A particle in a convex octagon

The vertices are A(2, 0), B(5, 1), C(9, 3), D(9, 7), E(7, 9), F(6, 9), G(1, 7) and H(0, 1). Bound the lowest eigenvalue λ of the continuum −∇² with hard walls.

Bounds are rounded outwards (lower ones down, upper ones up), and mean energies are rounded up. Gaps and errors come from the printed bounds.

Each side has a linear function d that vanishes on it, and a point's distance from it is d/|∇d|.

side | function | length | value at (5, 5) | length/distance
AB | d₁ = 3y + 2 − x | √10 | 12 | 5/6
BC | d₂ = 2y + 3 − x | 2√5 | 8 | 5/4
CD | d₃ = 9 − x | 4 | 4 | 1
DE | d₄ = 16 − x − y | 2√2 | 6 | 2/3
EF | d₅ = 9 − y | 1 | 4 | 1/4
FG | d₆ = 2x + 33 − 5y | √29 | 18 | 29/18
GH | d₇ = 6x + 1 − y | √37 | 26 | 37/26
HA | d₈ = x + 2y − 2 | √5 | 13 | 5/13

The area is S = 58.5, the perimeter P = 29.167, and the last column adds up to Q = 7.4188. As 28d₂ + 11d₆ + d₇ = 448, the inradius is R ≤ 448/(28√5 + 11√29 + √37) ≤ 3.502. With j = 2.4048255… the first zero of J₀, the classical inequalities for convex regions give:

name | inequality | bound
Hersch | λ ≥ (π/2R)² | 0.2011
Makai | λ ≥ (πP/4S)² | 0.1533
Faber–Krahn | λ ≥ πj²/S | 0.3105
Pólya–Szegő | λ ≤ j²Q/2S | 0.3668
Pólya | λ ≤ (πP/2S)² | 0.6134

Next, |∇ψ|² = (1/10)(∂xψ − 3∂yψ)² + (1/10)(3∂xψ + ∂yψ)². The longest chords in these directions are (38/17)×(1, −3) (between B and (47/17, 131/17)) and 3×(3, 1) (between H and (9, 4)). On a chord t×v, the squared derivative along v costs at least π²/t², so λ ≥ π²(289/14440 + 1/90) ≥ 0.3071.

Barta's bound is the infimum of −∇²φ/φ for a positive φ. With φ = d₁^0.4 d₂^0.6 d₃^0.6 d₄^0.3 d₅^0.6 d₆^0.4 d₇^0.8 d₈^0.5 that ratio is

2.4/d₁² + 1.2/d₂² + 0.24/d₃² + 0.42/d₄² + 0.24/d₅² + 6.96/d₆² + 5.92/d₇² + 1.25/d₈² − 3.36/(d₁d₂) − 0.48/(d₁d₃) + 0.48/(d₁d₄) + 1.44/(d₁d₅) + 5.44/(d₁d₆) + 5.76/(d₁d₇) − 2/(d₁d₈) − 0.72/(d₂d₃) + 0.36/(d₂d₄) + 1.44/(d₂d₅) + 5.76/(d₂d₆) + 7.68/(d₂d₇) − 1.8/(d₂d₈) − 0.36/(d₃d₄) + 0.96/(d₃d₆) + 5.76/(d₃d₇) + 0.6/(d₃d₈) − 0.36/(d₄d₅) − 0.72/(d₄d₆) + 2.4/(d₄d₇) + 0.9/(d₄d₈) − 2.4/(d₅d₆) − 0.96/(d₅d₇) + 1.2/(d₅d₈) − 10.88/(d₆d₇) + 3.2/(d₆d₈) − 3.2/(d₇d₈).

Exact Bernstein coefficients on 24 triangles show it to be at least 0.257. At (4.8, 4.7), where d = (11.3, 7.6, 4.2, 6.5, 4.3, 19.1, 25.1, 12.2), it is 0.2581. This bound is below Faber–Krahn's.

Crouzeix–Raviart elements prove λ₂ ≥ 0.711, so Temple's bound is mean − variance/(0.711 − mean). The trial states are d₁d₂d₃d₄d₅d₆d₇d₈ times a polynomial. The mean energy and variance below belong to the polynomial that is best for Temple, and Rayleigh's upper bound has its own.

degree | terms | mean | variance | Temple | Rayleigh | gap/Rayleigh | time
0 | 1 | 0.4035 | 0.1037 | 0.0662 | 0.4035 | 84% | 6 ms
1 | 3 | 0.3938 | 0.0968 | 0.0886 | 0.3842 | 77% | 7 ms
2 | 6 | 0.3832 | 0.08683 | 0.1183 | 0.3567 | 67% | 9 ms
4 | 15 | 0.3856 | 0.0704 | 0.1692 | 0.3461 | 51% | 10 ms
6 | 28 | 0.38094 | 0.06091 | 0.1963 | 0.3425 | 43% | 30 ms
8 | 45 | 0.3738 | 0.0528 | 0.2172 | 0.3411 | 36% | 40 ms

Lehmann–Goerisch with 1036 quintic finite-element functions gives 0.3397105 ≤ λ ≤ 0.3397110. Measured from the latter, Temple's error at degree 8 is about 88 times Rayleigh's. At B, with 171.9°, ψ grows as r^1.05, but these polynomials as r².